# Anderson's bound from overlapping clusters, with boundary terms: 5 electrons in 5 orbitals of ON···H···BeH with H1 2.35 Å from N and 1.29 Å from Be

The reacting complex ON···H···BeH, with H1 2.35 Å from N and 1.29 Å from Be, in a straight line. It lies in the xy plane. Bond lengths in Å: N–O 1.20. We keep 5 electrons in 5 atom-centred combinations of ROHF/def2-SVP orbitals of the doublet, and freeze the other 16. They are 1 = p(N), 2 = p(O), 3 = s(H1), 4 = sp(Be→H1), 5 = pz(Be). Only the Coulomb integrals (pp|qq) and the larger exchange integrals (pq|pq) are kept, and the mean field of the others is included in h. Off-diagonal elements of h that are smaller than 30 millihartree are dropped.

H = Σ h_pq E_pq + ½ Σ (pq|rs) (E_pq E_rs − δ_qr E_ps), where E_pq = a†_p↑ a_q↑ + a†_p↓ a_q↓. It is defined by these rounded integrals, in units of 10 millihartree, with h_pq = h_qp and (pq|rs) = (qp|rs) = (rs|pq). Any others are zero.
h11 = −184, h22 = −203, h33 = −146, h44 = −99, h55 = −90, h12 = −16, h13 = −4, h34 = −35
(11|11) = 74, (11|22) = 38, (11|33) = 24, (11|44) = 17, (11|55) = 14, (22|22) = 81, (22|33) = 18, (22|44) = 14, (22|55) = 12, (33|33) = 89, (33|44) = 42, (33|55) = 30, (44|44) = 44, (44|55) = 36, (55|55) = 37
(45|45) = 5

Proved bounds are rounded outwards, and the gaps between them come from the printed numbers. Means, estimates and other approximate numbers below are rounded one at a time, so a list of them can miss its exact total in the last digit, and one that shows as zero may just be small. The bounds and gains that are used to compare choices come from unrounded coefficients, so a proof with rounded ones can differ from them. Choices that are combined are tuned again together, so their gains do not simply add.

The aim is to bound the lowest energy E of 5 electrons from below. If H is a sum of terms H_c on small clusters, and each has the lowest level e_c, then every H_c − e_c is a sum of squares, and E ≥ Σ e_c. Let z1 = E_11 − 1 be the excess of electrons in orbital 1, S1 its spin, T12 = E_12 + E_21 a hop and P12 = (E_12² + E_21²)/2 a pair hop, and so on.

## A trial state

For an upper bound use a Gutzwiller state ψ. Start from the determinant with these molecular orbitals, given as unnormalized combinations of orbitals 1 to 5:
two electrons in each of (33, 50, −1, −2, 0) and (4, −1, 50, 43, 0)
one up electron in (50, −33, −2, −4, 0)
Expand it in occupations of the original orbitals, and multiply each term by g_p for every doubly occupied p, with g = (0.8, 1, 0.8, 0.9, 1).
Summing exactly over its determinants gives ⟨z⟩ ≈ (0.22, 0.78, 0.07, −0.08, −1.00) and E ≤ −599.05.

## Making H short-ranged

Choose a few clusters so that every hop and exchange integral lies in one, preferring those whose couplings are strong and share an orbital: A = {1, 2, 3}, B = {1, 3, 4} and C = {3, 4, 5}. We allow at most four clusters of three orbitals, and stop sooner if an extra one would add little in that respect.
In terms of the z, H has the constant −479.5, the linear terms −54 z1 − 80.5 z2 + 12.5 z3 + 29.5 z4 + 18 z5, and the repulsion ½ Σ J_pq z_p z_q, with J_pq = (pp|qq) − ½ (pq|pq) for p ≠ q and J_pp = (pp|pp). An exchange integral also contributes (pq|pq)(P_pq − 2 S_p·S_q). The repulsion reaches beyond the clusters, so split it into a part that fits inside them and a long-ranged part W(z) that is a sum of squares when the charges add up to zero. The more is kept inside, the less is lost with W. Tuned numerically for clusters that share each term equally, and rounded, the part inside is
16.9 z1² + 16.2 z2² + 5.7 z3² − 7.5 z4² + 7.4 z5² − 5.1 z1 z2 − 8.2 z1 z3 − 5.1 z1 z4 − 6 z2 z3 − 25.8 z3 z4 − 4.3 z3 z5 + 4.9 z4 z5
Exact elimination shows that the rest, W, is nonnegative for charges that add up to zero. So W(z − m) ≥ 0 for m = (0.2, 0.8, 0.1, −0.1, −1), which is near ⟨z⟩ and has the same sum as z. Dropping that square leaves W(z) − W(z − m), which has at most a constant and terms that are linear in z. Since Σ z = 0, we can also take a tuned chemical potential μ = −6.8 from every linear term and put it in the constant, which matters because the number of electrons in a cluster is not fixed. Then
H ≥ −501.889 − 17.67 z1 − 37.2 z2 + 11.62 z3 + 24.2 z4 + 15.57 z5 + 16.9 z1² + 16.2 z2² + 5.7 z3² − 7.5 z4² + 7.4 z5² − 5.1 z1 z2 − 8.2 z1 z3 − 5.1 z1 z4 − 6 z2 z3 − 25.8 z3 z4 − 4.3 z3 z5 + 4.9 z4 z5 − 16 T12 − 4 T13 − 35 T34 − 10 S4·S5 + 5 P45

## Equal shares

Divide each term about equally among the clusters that contain it:
HA = −8.8 z1 − 37.2 z2 + 3.9 z3 + 8.4 z1² + 16.2 z2² + 1.9 z3² − 5.1 z1 z2 − 16 T12 − 4.1 z1 z3 − 2 T13 − 6 z2 z3
HB = −8.87 z1 + 3.9 z3 + 12.1 z4 + 8.5 z1² + 1.9 z3² − 3.8 z4² − 4.1 z1 z3 − 2 T13 − 5.1 z1 z4 − 12.9 z3 z4 − 17.5 T34
HC = 3.82 z3 + 12.1 z4 + 15.57 z5 + 1.9 z3² − 3.7 z4² + 7.4 z5² − 12.9 z3 z4 − 17.5 T34 − 4.3 z3 z5 + 4.9 z4 z5 − 10 S4·S5 + 5 P45

| cluster | lowest level, rounded down, with its three best numbers of electrons |
| --- | --- |
| A | −30.78 with 4 (singlet); −30.34 with 5 (doublet); −30.8 with 6 (singlet) |
| B | −31 with 1 (doublet); −30.97 with 3 (doublet); −31 with 4 (singlet) |
| C | −38.19 with 0 (singlet); −34.39 with 1 (doublet); −38.26 with 2 (singlet) |

So E ≥ −501.889 − 30.8 − 31 − 38.26 = −601.949.

## Where the clusters disagree

The bound can be low because we dropped a square, or because the separate ground states of the clusters fail to fit together into one state of all the electrons. To fit, they must at least agree about the orbitals that they share. We compare seven types of operator on those orbitals: charges, squared charges, products of charges, hops, spin couplings, pair hops and hops times charges, by which we mean (z_p + z_q) T_pq. Here are the means in those ground states, for up to three operators of each type, on which they differ most.

| operator | in each cluster | in ψ |
| --- | --- | --- |
| z1 | 1.00 in A, −0.01 in B | 0.22 |
| z3 | 1.00 in A, −0.99 in B, −0.03 in C | 0.07 |
| z4 | −1.00 in B, 0.02 in C | −0.08 |
| z1² | 1.00 in A, 0.01 in B | 0.22 |
| z3² | 1.00 in A, 0.99 in B, 0.43 in C | 0.42 |
| z4² | 1.00 in B, 0.43 in C | 0.42 |
| z1 z3 | 1.00 in A, 0.00 in B | 0.01 |
| T13 | 0.00 in A, 0.20 in B | 0.12 |
| (z1 + z3) T13 | 0.00 in A, −0.20 in B | 0.03 |
| z3 z4 | 0.99 in B, −0.42 in C | −0.42 |
| T34 | 0.01 in B, 1.96 in C | 1.96 |
| S3·S4 | 0.00 in B, −0.43 in C | −0.43 |
| P34 | 0.00 in B, 0.42 in C | 0.41 |

Adding x times an operator to one cluster and taking it from another leaves the sum unchanged. To first order it raises the bound by x times the difference of the means, so it should be added where its mean is larger. But that holds only until another level of a cluster becomes its lowest, which can be almost at once, as tuning μ tends to leave two levels nearly tied. So the means are only a guide. Even operators that aren't in H can be moved.

Here is the bound when some types of operator may be moved in the best way, with μ and the split of the repulsion tuned again each time (computed, not proved). With exactly equal shares it is about −601.86, and all the types together would give about −599.13. To find which of them matter, add them one at a time, best first. Stop at four, or once all the rest would gain less than 1 millihartree or 8% of the remaining gap to the upper bound. Besides rounding, two things can make a proof fall short of these bounds: its tuning favours small coefficients, and leaves W a safety margin.

Alone: charges, −599.73; squared charges, −600.63; products of charges, −601.64; hops, −601.32; spin couplings, −601.07; pair hops, −601.60; hops times charges, −601.81. Take the charges.

Adding next: squared charges, −599.41; products of charges, −599.54; hops, −599.67; spin couplings, −599.49; pair hops, −599.71; hops times charges, −599.68. Take the squared charges.

Adding next: products of charges, −599.36; hops, −599.33; spin couplings, −599.17; pair hops, −599.36; hops times charges, −599.38. Take the spin couplings.

## A second bound

Tuned again for that choice, and rounded, the part inside is
36.4 z1² + 41.9 z2² + 21 z3² + 3.4 z4² + 2.9 z5² + 38.9 z1 z2 + 3.1 z1 z3 + z1 z4 − 0.9 z2 z3 − 8.9 z3 z5 − 0.5 z4 z5
Exact elimination shows that the new W is also nonnegative for charges that add up to zero. With the same m, and μ = −7.6,
H ≥ −481.685 − 60.39 z1 − 86.83 z2 + z3 + 17.98 z4 + 7.29 z5 + 36.4 z1² + 41.9 z2² + 21 z3² + 3.4 z4² + 2.9 z5² + 38.9 z1 z2 + 3.1 z1 z3 + z1 z4 − 0.9 z2 z3 − 8.9 z3 z5 − 0.5 z4 z5 − 16 T12 − 4 T13 − 35 T34 − 10 S4·S5 + 5 P45

Letting the charges, squared charges and spin couplings move, and rounding, gives
HA = −46.9 z1 − 86.83 z2 + 0.3 z3 + 22.9 z1² + 41.9 z2² + 38.9 z1 z2 − 16 T12 + 1.6 z1 z3 − 2 T13 − 0.8 S1·S3 − 0.9 z2 z3
HB = −13.49 z1 + 0.3 z3 + 4.8 z4 + 13.5 z1² + 5.9 z3² + 1.7 z4² + 1.5 z1 z3 − 2 T13 + 0.8 S1·S3 + z1 z4 − 17.5 T34 + 6.2 S3·S4
HC = 0.4 z3 + 13.18 z4 + 7.29 z5 + 15.1 z3² + 1.7 z4² + 2.9 z5² − 17.5 T34 − 6.2 S3·S4 − 8.9 z3 z5 − 0.5 z4 z5 − 10 S4·S5 + 5 P45

| cluster | lowest level, rounded down, with its three best numbers of electrons |
| --- | --- |
| A | −53.76 with 3 (doublet); −53.76 with 4 (triplet); −53.78 with 5 (doublet) |
| B | −17.89 with 2 (singlet); −34.44 with 3 (doublet); −34.37 with 4 (singlet) |
| C | −27.11 with 1 (doublet); −29.46 with 2 (singlet); −26.76 with 3 (doublet) |

So E ≥ −481.685 − 53.78 − 34.44 − 29.46 = −599.365.

The lower bound is at most 0.32 below the upper bound. Evaluating each nonnegative part in ψ shows where that slack lies.

| part | slack |
| --- | --- |
| the dropped square W(z − m) | 0.07 |
| cluster A, above its lowest level | 0.06 |
| cluster B, above its lowest level | 0.05 |
| cluster C, above its lowest level | 0.13 |
| rounding of the total and of the rows above | 0.01 |

## Result

So, rounding outwards, −599.37 ≤ E ≤ −599.05 is proved for this Hamiltonian. The window is 0.32 wide (about 3.2 millihartree). Diagonalizing in floating point gives E ≈ −599.13, which isn't part of the proof.

# The same method for 8 electrons in 6 orbitals of the cation C[CH+]F with its C2–F bond stretched to 2.20 Å

The cation C₂H₄F⁺ (SMILES C[CH+]F, with its heavy atoms numbered from the left), with its C2–F bond stretched from 1.26 to 2.20 Å. Its heavy atoms lie in the xy plane. We keep 8 electrons in 6 atom-centred combinations of RHF/def2-SVP orbitals, and freeze the other 16. They are 1 = s(F), 2 = sp(C2→F), 3 = p(F→C2), 4 = p(F), 5 = pz(F), 6 = pz(C2). Only the Coulomb integrals (pp|qq) and the larger exchange integrals (pq|pq) are kept, and the mean field of the others is included in h. Off-diagonal elements of h that are smaller than 40 millihartree are dropped.

H = Σ h_pq E_pq + ½ Σ (pq|rs) (E_pq E_rs − δ_qr E_ps), where E_pq = a†_p↑ a_q↑ + a†_p↓ a_q↓. It is defined by these rounded integrals, in units of 10 millihartree, with h_pq = h_qp and (pq|rs) = (qp|rs) = (rs|pq). Any others are zero.
h11 = −686, h22 = −273, h33 = −597, h44 = −610, h55 = −611, h66 = −226, h12 = −10, h13 = −11, h23 = −11
(11|11) = 91, (11|22) = 28, (11|33) = 84, (11|44) = 88, (11|55) = 88, (11|66) = 22, (22|22) = 64, (22|33) = 31, (22|44) = 28, (22|55) = 28, (22|66) = 54, (33|33) = 87, (33|44) = 80, (33|55) = 80, (33|66) = 24, (44|44) = 92, (44|55) = 83, (44|66) = 22, (55|55) = 92, (55|66) = 22, (66|66) = 58
(13|13) = 16, (14|14) = 18, (15|15) = 18, (26|26) = 4, (34|34) = 5, (35|35) = 5, (45|45) = 5

The aim is to bound the lowest energy E of 8 electrons from below.

## A trial state

For an upper bound use a Gutzwiller state ψ. Start from the determinant with these molecular orbitals, given as unnormalized combinations of orbitals 1 to 6:
two electrons in each of (1, 0, 0, 0, 0, 0), (0, 7, 10, 0, 0, 0), (0, 0, 0, 1, 0, 0) and (0, 0, 0, 0, 1, 0)
Expand it in occupations of the original orbitals, and multiply each term by g_p for every doubly occupied p, with g = (0.7, 0.4, 0.4, 0.7, 0.7, 0.7).
Summing exactly over its determinants gives ⟨z⟩ ≈ (1.00, −0.10, 0.10, 1.00, 1.00, −1.00) and E ≤ −2803.99.

## Making H short-ranged

Choose a few clusters so that every hop and exchange integral lies in one, preferring those whose couplings are strong and share an orbital: A = {1, 2, 3, 4}, B = {1, 2, 5, 6} and C = {1, 3, 4, 5}. We allow at most three clusters of four orbitals, and stop sooner if an extra one would add little in that respect.
In terms of the z, H has the constant −2276.5, the linear terms −356.5 z1 − 74 z2 − 267.5 z3 − 277 z4 − 278 z5 − 55 z6, and the repulsion ½ Σ J_pq z_p z_q, with J_pq = (pp|qq) − ½ (pq|pq) for p ≠ q and J_pp = (pp|pp). An exchange integral also contributes (pq|pq)(P_pq − 2 S_p·S_q). The repulsion reaches beyond the clusters, so split it into a part that fits inside them and a long-ranged part W(z) that is a sum of squares when the charges add up to zero. Tuned numerically for clusters that share each term equally, and rounded, the part inside is
10 z1² + 6.3 z2² + 7.1 z3² + 6.7 z4² + 7.6 z5² + 9 z6² − 25.5 z1 z2 + 8.8 z1 z3 + 10.8 z1 z4 + 10.9 z1 z5 − 20.8 z1 z6 − 7.2 z2 z3 − 8.9 z2 z4 − 9.9 z2 z5 + 7 z2 z6 + 2.1 z3 z4 + 2.9 z3 z5 + 2.9 z4 z5 − 1.3 z5 z6
Exact elimination shows that the rest, W, is nonnegative for charges that add up to zero. So W(z − m) ≥ 0 for m = (1, −0.1, 0.1, 1, 1, −1), which is near ⟨z⟩ and has the same sum as z. Dropping that square leaves W(z) − W(z − m), which has at most a constant and terms that are linear in z. Since Σ z = 2, we can also take a tuned chemical potential μ = −44.9 from every linear term and put it in the constant, which matters because the number of electrons in a cluster is not fixed. Then
H ≥ −2636.529 − 145.73 z1 + 52.88 z2 − 25.94 z3 − 25.85 z4 − 30.23 z5 + 35.9 z6 + 10 z1² + 6.3 z2² + 7.1 z3² + 6.7 z4² + 7.6 z5² + 9 z6² − 25.5 z1 z2 + 8.8 z1 z3 + 10.8 z1 z4 + 10.9 z1 z5 − 20.8 z1 z6 − 7.2 z2 z3 − 8.9 z2 z4 − 9.9 z2 z5 + 7 z2 z6 + 2.1 z3 z4 + 2.9 z3 z5 + 2.9 z4 z5 − 1.3 z5 z6 − 10 T12 − 11 T13 − 32 S1·S3 + 16 P13 − 36 S1·S4 + 18 P14 − 36 S1·S5 + 18 P15 − 11 T23 − 8 S2·S6 + 4 P26 − 10 S3·S4 + 5 P34 − 10 S3·S5 + 5 P35 − 10 S4·S5 + 5 P45

## Equal shares

Divide each term about equally among the clusters that contain it:
HA = −48.6 z1 + 26.4 z2 − 13 z3 − 12.9 z4 + 3.3 z1² + 3.1 z2² + 3.5 z3² + 3.4 z4² − 12.8 z1 z2 − 5 T12 + 4.4 z1 z3 − 5.5 T13 − 16 S1·S3 + 8 P13 + 5.4 z1 z4 − 18 S1·S4 + 9 P14 − 7.2 z2 z3 − 11 T23 − 8.9 z2 z4 + 1.1 z3 z4 − 5 S3·S4 + 2.5 P34
HB = −48.6 z1 + 26.48 z2 − 15.1 z5 + 35.9 z6 + 3.3 z1² + 3.2 z2² + 3.8 z5² + 9 z6² − 12.7 z1 z2 − 5 T12 + 5.5 z1 z5 − 18 S1·S5 + 9 P15 − 20.8 z1 z6 − 9.9 z2 z5 + 7 z2 z6 − 8 S2·S6 + 4 P26 − 1.3 z5 z6
HC = −48.53 z1 − 12.94 z3 − 12.95 z4 − 15.13 z5 + 3.4 z1² + 3.6 z3² + 3.3 z4² + 3.8 z5² + 4.4 z1 z3 − 5.5 T13 − 16 S1·S3 + 8 P13 + 5.4 z1 z4 − 18 S1·S4 + 9 P14 + 5.4 z1 z5 − 18 S1·S5 + 9 P15 + z3 z4 − 5 S3·S4 + 2.5 P34 + 2.9 z3 z5 − 10 S3·S5 + 5 P35 + 2.9 z4 z5 − 10 S4·S5 + 5 P45

| cluster | lowest level, rounded down, with its three best numbers of electrons |
| --- | --- |
| A | −64.2 with 4 (singlet); −67.48 with 5 (doublet); −67.4 with 6 (singlet) |
| B | −56.9 with 2 (singlet); −56.78 with 3 (doublet); −56.8 with 4 (singlet) |
| C | −53.29 with 6 (triplet); −53.43 with 7 (doublet); −53.45 with 8 (singlet) |

So E ≥ −2636.529 − 67.48 − 56.9 − 53.45 = −2814.359.

## Where the clusters disagree

The bound can be low because we dropped a square, or because the separate ground states of the clusters fail to fit together into one state of all the electrons. Here are the means in those ground states, for up to three operators of each type, on which they differ most.

| operator | in each cluster | in ψ |
| --- | --- | --- |
| z3 | 0.52 in A, 1.00 in C | 0.10 |
| z4 | 0.00 in A, 1.00 in C | 1.00 |
| z5 | −0.80 in B, 1.00 in C | 1.00 |
| z2² | 0.58 in A, 0.98 in B | 0.17 |
| z3² | 0.58 in A, 1.00 in C | 0.17 |
| z4² | 0.00 in A, 1.00 in C | 1.00 |
| T12 | 0.09 in A, 0.38 in B | 0.00 |
| P12 | −0.01 in A, 0.01 in B | 0.00 |
| (z1 + z2) T12 | 0.03 in A, 0.00 in B | 0.00 |
| T13 | −0.05 in A, 0.00 in C | 0.00 |
| (z1 + z3) T13 | −0.04 in A, 0.00 in C | 0.00 |
| z1 z4 | 0.00 in A, 1.00 in C | 1.00 |
| z1 z5 | −0.98 in B, 1.00 in C | 1.00 |
| P15 | −0.60 in B, 0.00 in C | 0.00 |
| z3 z4 | 0.00 in A, 1.00 in C | 0.10 |
| S3·S4 | 0.03 in A, 0.00 in C | 0.00 |

Here is the bound when some types of operator may be moved in the best way, with μ and the split of the repulsion tuned again each time (computed, not proved). With exactly equal shares it is about −2813.92, and all the types together would give about −2810.07.

Alone: charges, −2810.98; squared charges, −2812.64; products of charges, −2811.08; hops, −2813.02; spin couplings, −2813.52; pair hops, −2813.87; hops times charges, −2813.47. Take the charges.

Adding next: squared charges, −2810.90; products of charges, −2810.82; hops, −2810.14; spin couplings, −2810.98; pair hops, −2810.96; hops times charges, −2810.68. Take the hops.

## A second bound

Tuned again for that choice, and rounded, the part inside is
2.5 z1² + 23.2 z2² + 2.9 z3² + 9.9 z4² + 10.3 z5² + 42.6 z6² − 20.6 z1 z2 − 4.6 z1 z3 + 0.7 z1 z5 − 6.9 z1 z6 − 18.3 z2 z3 − 14 z2 z4 − 13.4 z2 z5 + 60 z2 z6 + 3.5 z3 z4 + 4.2 z3 z5 + 9.1 z4 z5
Exact elimination shows that the new W is also nonnegative for charges that add up to zero. With the same m, and μ = −41.7,
H ≥ −2623.291 − 97.2 z1 + 110.87 z2 − 18.71 z3 − 31.5 z4 − 34.01 z5 + 90 z6 + 2.5 z1² + 23.2 z2² + 2.9 z3² + 9.9 z4² + 10.3 z5² + 42.6 z6² − 20.6 z1 z2 − 4.6 z1 z3 + 0.7 z1 z5 − 6.9 z1 z6 − 18.3 z2 z3 − 14 z2 z4 − 13.4 z2 z5 + 60 z2 z6 + 3.5 z3 z4 + 4.2 z3 z5 + 9.1 z4 z5 − 10 T12 − 11 T13 − 32 S1·S3 + 16 P13 − 36 S1·S4 + 18 P14 − 36 S1·S5 + 18 P15 − 11 T23 − 8 S2·S6 + 4 P26 − 10 S3·S4 + 5 P34 − 10 S3·S5 + 5 P35 − 10 S4·S5 + 5 P45

Letting the charges and hops move, and rounding, gives
HA = −45.3 z1 + 38.6 z2 − 13.8 z3 − 15.8 z4 + 0.8 z1² + 11.6 z2² + 1.4 z3² + 5 z4² − 10.3 z1 z2 − 8.7 T12 − 2.3 z1 z3 − 11 T13 − 16 S1·S3 + 8 P13 − 18 S1·S4 + 9 P14 − 18.3 z2 z3 − 11 T23 − 14 z2 z4 + 1.8 z3 z4 − 5 S3·S4 + 2.5 P34
HB = −26.5 z1 + 72.27 z2 − 15.4 z5 + 90 z6 + 0.8 z1² + 11.6 z2² + 5.2 z5² + 42.6 z6² − 10.3 z1 z2 − 1.3 T12 + 0.3 z1 z5 − 18 S1·S5 + 9 P15 − 6.9 z1 z6 − 13.4 z2 z5 + 60 z2 z6 − 8 S2·S6 + 4 P26
HC = −25.4 z1 − 4.91 z3 − 15.7 z4 − 18.61 z5 + 0.9 z1² + 1.5 z3² + 4.9 z4² + 5.1 z5² − 2.3 z1 z3 − 16 S1·S3 + 8 P13 − 18 S1·S4 + 9 P14 + 0.4 z1 z5 − 18 S1·S5 + 9 P15 + 1.7 z3 z4 − 5 S3·S4 + 2.5 P34 + 4.2 z3 z5 − 10 S3·S5 + 5 P35 + 9.1 z4 z5 − 10 S4·S5 + 5 P45

| cluster | lowest level, rounded down, with its three best numbers of electrons |
| --- | --- |
| A | −71.51 with 4 (triplet); −71.58 with 6 (singlet); −71.59 with 7 (doublet) |
| B | −76.12 with 4 (singlet); −76.16 with 5 (doublet); −76.17 with 6 (singlet) |
| C | −39.29 with 6 (singlet); −39.31 with 7 (doublet); −39.12 with 8 (singlet) |

So E ≥ −2623.291 − 71.59 − 76.17 − 39.31 = −2810.361.

The lower bound is at most 6.38 below the upper bound.

| part | slack |
| --- | --- |
| the dropped square W(z − m) | 0.02 |
| cluster A, above its lowest level | 3.03 |
| cluster B, above its lowest level | 3.20 |
| cluster C, above its lowest level | 0.12 |
| rounding of the total and of the rows above | 0.01 |

## Result

So, rounding outwards, −2810.37 ≤ E ≤ −2803.99 is proved for this Hamiltonian. The window is 6.38 wide (about 64 millihartree). Diagonalizing in floating point gives E ≈ −2804.53, which isn't part of the proof.

# The same method for the π and unpaired electrons of the radical cation of cyclopropenone with its C3–C4 bond stretched to 1.70 Å

C₃H₂O⁺, the radical cation of cyclopropenone (SMILES O=C1C=C1, with its heavy atoms numbered from the left), with its C3–C4 bond stretched from 1.31 to 1.70 Å. It lies in the xy plane. Bond lengths in Å: C2–C3 1.50; C2–C4 1.42. We keep 5 electrons in 5 atom-centred combinations of ROHF/6-31G* orbitals of the doublet, and freeze the other 22. They are 1 = pz(O), 2 = pz(C2), 3 = pz(C3), 4 = pz(C4), 5 = p(O). Only the Coulomb integrals (pp|qq) and the larger exchange integrals (pq|pq) are kept, and the mean field of the others is included in h. Off-diagonal elements of h that are smaller than 30 millihartree are dropped.

H = Σ h_pq E_pq + ½ Σ (pq|rs) (E_pq E_rs − δ_qr E_ps), where E_pq = a†_p↑ a_q↑ + a†_p↓ a_q↓. It is defined by these rounded integrals, in units of 5 millihartree, with h_pq = h_qp and (pq|rs) = (qp|rs) = (rs|pq). Any others are zero.
h11 = −556, h22 = −425, h33 = −315, h44 = −323, h55 = −543, h12 = −37, h14 = 6, h23 = −22, h24 = −25, h34 = −13
(11|11) = 168, (11|22) = 78, (11|33) = 41, (11|44) = 41, (11|55) = 139, (22|22) = 133, (22|33) = 63, (22|44) = 65, (22|55) = 76, (33|33) = 124, (33|44) = 56, (33|55) = 47, (44|44) = 124, (44|55) = 45, (55|55) = 143
(15|15) = 8

The aim is to bound the lowest energy E of 5 electrons from below.

## A trial state

For an upper bound use a Gutzwiller state ψ. Start from the determinant with these molecular orbitals, given as unnormalized combinations of orbitals 1 to 5:
two electrons in each of (20, 5, −2, −3, 0) and (1, 14, 17, 20, 0)
one up electron in (0, 0, 0, 0, 1)
Expand it in occupations of the original orbitals, and multiply each term by g_p for every doubly occupied p, with g = (0.65, 0.85, 0.5, 0.5, 1).
Summing exactly over its determinants gives ⟨z⟩ ≈ (0.71, −0.26, −0.30, −0.15, 0.00) and E ≤ −1631.00.

## Making H short-ranged

Choose a few clusters so that every hop and exchange integral lies in one, preferring those whose couplings are strong and share an orbital: A = {1, 2, 3}, B = {1, 2, 4}, C = {1, 2, 5} and D = {2, 3, 4}. We allow at most four clusters of three orbitals, and stop sooner if an extra one would add little in that respect.
In terms of the z, H has the constant −1515, the linear terms −177 z1 − 76.5 z2 − 46 z3 − 54 z4 − 168.5 z5, and the repulsion ½ Σ J_pq z_p z_q, with J_pq = (pp|qq) − ½ (pq|pq) for p ≠ q and J_pp = (pp|pp). An exchange integral also contributes (pq|pq)(P_pq − 2 S_p·S_q). The repulsion reaches beyond the clusters, so split it into a part that fits inside them and a long-ranged part W(z) that is a sum of squares when the charges add up to zero. Tuned numerically for clusters that share each term equally, and rounded, the part inside is
18.1 z1² + 21.1 z2² + 48.5 z3² + 49.6 z4² + 29.3 z5² − 26.4 z1 z2 − 27.7 z1 z3 − 25.6 z1 z4 + 27.1 z1 z5 + 4.6 z2 z3 + 7.9 z2 z4 − 6.3 z2 z5 + 30.2 z3 z4
Exact elimination shows that the rest, W, is nonnegative for charges that add up to zero. So W(z − m) ≥ 0 for m = (0.7, −0.3, −0.3, −0.1, 0), which is near ⟨z⟩ and has the same sum as z. Dropping that square leaves W(z) − W(z − m), which has at most a constant and terms that are linear in z. Since Σ z = 0, we can also take a tuned chemical potential μ = −100.9 from every linear term and put it in the constant, which matters because the number of electrons in a cluster is not fixed. Then
H ≥ −1519.446 − 42.43 z1 + 47.01 z2 + 74.79 z3 + 66.17 z4 − 35.36 z5 + 18.1 z1² + 21.1 z2² + 48.5 z3² + 49.6 z4² + 29.3 z5² − 26.4 z1 z2 − 27.7 z1 z3 − 25.6 z1 z4 + 27.1 z1 z5 + 4.6 z2 z3 + 7.9 z2 z4 − 6.3 z2 z5 + 30.2 z3 z4 − 37 T12 + 6 T14 − 16 S1·S5 + 8 P15 − 22 T23 − 25 T24 − 13 T34

## Equal shares

Divide each term about equally among the clusters that contain it:
HA = −14.1 z1 + 11.8 z2 + 37.4 z3 + 6 z1² + 5.3 z2² + 24.3 z3² − 8.8 z1 z2 − 12.3 T12 − 27.7 z1 z3 + 2.3 z2 z3 − 11 T23
HB = −14.1 z1 + 11.8 z2 + 33.1 z4 + 6 z1² + 5.3 z2² + 24.8 z4² − 8.8 z1 z2 − 12.3 T12 − 25.6 z1 z4 + 6 T14 + 4 z2 z4 − 12.5 T24
HC = −14.23 z1 + 11.8 z2 − 35.36 z5 + 6.1 z1² + 5.3 z2² + 29.3 z5² − 8.8 z1 z2 − 12.4 T12 + 27.1 z1 z5 − 16 S1·S5 + 8 P15 − 6.3 z2 z5
HD = 11.61 z2 + 37.39 z3 + 33.07 z4 + 5.2 z2² + 24.2 z3² + 24.8 z4² + 2.3 z2 z3 − 11 T23 + 3.9 z2 z4 − 12.5 T24 + 30.2 z3 z4 − 13 T34

| cluster | lowest level, rounded down, with its three best numbers of electrons |
| --- | --- |
| A | −33.7 with 0 (singlet); −33.32 with 1 (doublet); −35.17 with 2 (singlet) |
| B | −29.05 with 2 (singlet); −30.19 with 3 (doublet); −30.21 with 4 (singlet) |
| C | −23.25 with 2 (singlet); −23.43 with 3 (doublet); −23.43 with 4 (singlet) |
| D | −33.93 with 1 (doublet); −51.92 with 2 (singlet); −31.28 with 3 (doublet) |

So E ≥ −1519.446 − 35.17 − 30.21 − 23.43 − 51.92 = −1660.176.

## Where the clusters disagree

The bound can be low because we dropped a square, or because the separate ground states of the clusters fail to fit together into one state of all the electrons. Here are the means in those ground states, for up to three operators of each type, on which they differ most.

| operator | in each cluster | in ψ |
| --- | --- | --- |
| z1 | −0.15 in A, 0.86 in B, 0.44 in C | 0.71 |
| z2 | −0.04 in A, 0.15 in B, −0.44 in C, −0.34 in D | −0.26 |
| z3 | −0.81 in A, −0.42 in D | −0.30 |
| z1² | 0.31 in A, 0.87 in B, 0.50 in C | 0.73 |
| z3² | 0.81 in A, 0.53 in D | 0.38 |
| z4² | 0.28 in B, 0.45 in D | 0.31 |
| z1 z2 | −0.26 in A, 0.04 in B, −0.50 in C | −0.34 |
| T12 | 1.64 in A, 0.68 in B, 1.68 in C | 1.18 |
| S1·S2 | −0.42 in A, −0.02 in B, −0.35 in C | −0.15 |
| P12 | 0.24 in A, 0.02 in B, 0.24 in C | 0.11 |
| (z1 + z2) T12 | −0.16 in A, 0.51 in B, 0.00 in C | 0.29 |
| z2 z3 | −0.10 in A, −0.01 in D | −0.05 |
| T23 | 0.83 in A, 1.19 in D | 0.99 |
| S2·S3 | −0.03 in A, −0.17 in D | −0.11 |
| P23 | 0.02 in A, 0.11 in D | 0.06 |
| z2 z4 | −0.25 in B, −0.11 in D | −0.08 |
| T24 | 1.67 in B, 1.36 in D | 1.03 |
| S2·S4 | −0.46 in B, −0.23 in D | −0.13 |
| P24 | 0.24 in B, 0.16 in D | 0.08 |
| (z2 + z4) T24 | 0.11 in B, −0.47 in D | −0.33 |

Here is the bound when some types of operator may be moved in the best way, with μ and the split of the repulsion tuned again each time (computed, not proved). With exactly equal shares it is about −1660.05, and all the types together would give about −1636.51.

Alone: charges, −1647.65; squared charges, −1656.99; products of charges, −1659.22; hops, −1656.16; spin couplings, −1656.68; pair hops, −1658.72; hops times charges, −1657.10. Take the charges.

Adding next: squared charges, −1645.43; products of charges, −1646.82; hops, −1645.38; spin couplings, −1646.57; pair hops, −1646.62; hops times charges, −1646.76. Take the hops.

Adding next: squared charges, −1642.67; products of charges, −1644.14; spin couplings, −1645.19; pair hops, −1645.26; hops times charges, −1645.04. Take the squared charges.

Adding next: products of charges, −1641.62; spin couplings, −1638.98; pair hops, −1642.51; hops times charges, −1642.11. Take the spin couplings.

## A second bound

Tuned again for that choice, and rounded, the part inside is
69 z1² + 8.2 z2² + 27.7 z3² + 29.7 z4² + 58.7 z5² + 4.8 z1 z2 − 8.2 z1 z3 − 6.2 z1 z4 + 107.3 z1 z5 − 29.5 z2 z3 − 25.5 z2 z4 + 5 z2 z5 − 10.5 z3 z4
Exact elimination shows that the new W is also nonnegative for charges that add up to zero. With the same m, and μ = −98.5,
H ≥ −1515.034 − 98.94 z1 + 1.46 z2 + 31.96 z3 + 23.98 z4 − 90.51 z5 + 69 z1² + 8.2 z2² + 27.7 z3² + 29.7 z4² + 58.7 z5² + 4.8 z1 z2 − 8.2 z1 z3 − 6.2 z1 z4 + 107.3 z1 z5 − 29.5 z2 z3 − 25.5 z2 z4 + 5 z2 z5 − 10.5 z3 z4 − 37 T12 + 6 T14 − 16 S1·S5 + 8 P15 − 22 T23 − 25 T24 − 13 T34

Letting the charges, hops, squared charges and spin couplings move, and rounding, gives
HA = −6.5 z1 − z2 + 14.2 z3 + 1.7 z1² + 2 z2² + 14.3 z3² + 1.6 z1 z2 − 4.7 T12 + 9.6 S1·S2 − 8.2 z1 z3 − 14.8 z2 z3 − 14.5 T23 − 1.7 S2·S3
HB = 1.1 z1 + 14.2 z2 + 15.8 z4 − 3.4 z1² + 1.1 z2² + 9.4 z4² + 1.6 z1 z2 − 7.3 T12 + 22 S1·S2 − 6.2 z1 z4 + 6 T14 − 12.8 z2 z4 − 19.1 T24 + 10.2 S2·S4
HC = −93.54 z1 − 2.9 z2 − 90.51 z5 + 70.7 z1² + 3.9 z2² + 58.7 z5² + 1.6 z1 z2 − 25 T12 − 31.6 S1·S2 + 107.3 z1 z5 − 16 S1·S5 + 8 P15 + 5 z2 z5
HD = −8.84 z2 + 17.76 z3 + 8.18 z4 + 1.2 z2² + 13.4 z3² + 20.3 z4² − 14.7 z2 z3 − 7.5 T23 + 1.7 S2·S3 − 12.7 z2 z4 − 5.9 T24 − 10.2 S2·S4 − 10.5 z3 z4 − 13 T34

| cluster | lowest level, rounded down, with its three best numbers of electrons |
| --- | --- |
| A | −22.65 with 2 (singlet); −22.67 with 3 (doublet); −22.7 with 4 (singlet) |
| B | −41.4 with 0 (singlet); −41.37 with 2 (singlet); −41.38 with 4 (singlet) |
| C | −39.88 with 3 (doublet); −39.9 with 4 (singlet); −33.1 with 5 (doublet) |
| D | −20.19 with 2 (singlet); −20.27 with 3 (doublet); −20.24 with 4 (singlet) |

So E ≥ −1515.034 − 22.7 − 41.4 − 39.9 − 20.27 = −1639.304.

The lower bound is at most 8.31 below the upper bound.

| part | slack |
| --- | --- |
| the dropped square W(z − m) | 0.06 |
| cluster A, above its lowest level | 2.60 |
| cluster B, above its lowest level | 2.15 |
| cluster C, above its lowest level | 2.16 |
| cluster D, above its lowest level | 1.33 |
| rounding of the total and of the rows above | 0.01 |

## Result

So, rounding outwards, −1639.31 ≤ E ≤ −1631.00 is proved for this Hamiltonian. The window is 8.31 wide (about 42 millihartree). Diagonalizing in floating point gives E ≈ −1631.35, which isn't part of the proof.